A Delsarte–Yudin test of 2 mutually unbiased bases in dimension 11 as a ground state of exp(−2r²) on ℂP¹⁰

N = 22 pure states of a system with 11 levels act as classical particles. Unit vectors x and y have the distance r = √(1 − |⟨x,y⟩|²). The energy E sums exp(−2r²) over all 231 pairs, and E₀ is its minimum. The candidate is 2 of the 12 mutually unbiased bases that are known to exist here.

Bounds are rounded outwards (lower ones down, upper ones up). Unlike other decimals, differences from a bound (also as percentages) use its printed value.

A vector is orthogonal to the 10 others of its basis, and has squared overlap 1/11 with the 11 in other bases.

With t = |⟨x,y⟩|², a pair has f(t) = exp(2t − 2). The zonal polynomials of ℂP¹⁰ are P₁ = (11t − 1)/10, P₂ = (78t² − 24t + 1)/55, P₃ = (455t³ − 273t² + 39t − 1)/220, … Decimals are calculated from unrounded values, and then rounded.
t | partners n | f | P₁ | P₂ | P₃
0 | 10 | 0.1353353 | −1/10 | 1/55 | −1/220
1/11 | 11 | 0.1623206 | 0 | −13/1331 | 42/14641
So E/N = ½ Σ n f = 1.56944. The candidate's structure factors S_k = 1 + Σ n P_k are S₁ = 0, S₂ = 130/121, S₃ = 2625/2662, so it's a 1-design. Any configuration's S_k are sums of squares, and for h = Σ c_k P_k,
2E/N = 22c₀ − h(1) + Σ n (f − h) + Σ_(k≥1) c_k S_k.
A bound needs h ≤ f and c₁, c₂, … ≥ 0.

Interpolating f at its own 0, 1/11, 1/11 gives Newton coefficients 0.1353353, 0.2968386, 0.3058288, and h = 0.1644269 + 0.3301247 P₁ + 0.2156485 P₂. It proves E₀/N ≥ 1.4535, and misses the candidate by (c₂S₂)/2 ≈ 0.116.

With S₁ = 0 the 21 partners have the mean t = 1/21, so Jensen's inequality suggests a tangent there. At t = 1/21, f = 0.1488581 and f′ = 0.2977162, so the tangent is h = 0.1617462 + 0.2706511 P₁. The slack f − h = (t − 1/21)² f⁽²⁾(ξ)/2 is nonnegative, like every derivative of f. Hence E₀/N ≥ (22c₀ − h(1))/2 ≈ (22 × 0.1617462 − 0.4323973)/2, and
1.56300 ≤ E₀/N ≤ 1.56944.

These bounds differ by 0.00644, which is 4.0% of the 0.161 saved over random positions. Of the slack, 50.9% comes from t = 0 and 49.1% from t = 1/11. The candidate is not a ground state: numerical descent reaches a verified E/N ≤ 1.56302, which is below the candidate's E/N by 0.00642, or over 99% of the gap. So 1.56300 ≤ E₀/N ≤ 1.56302.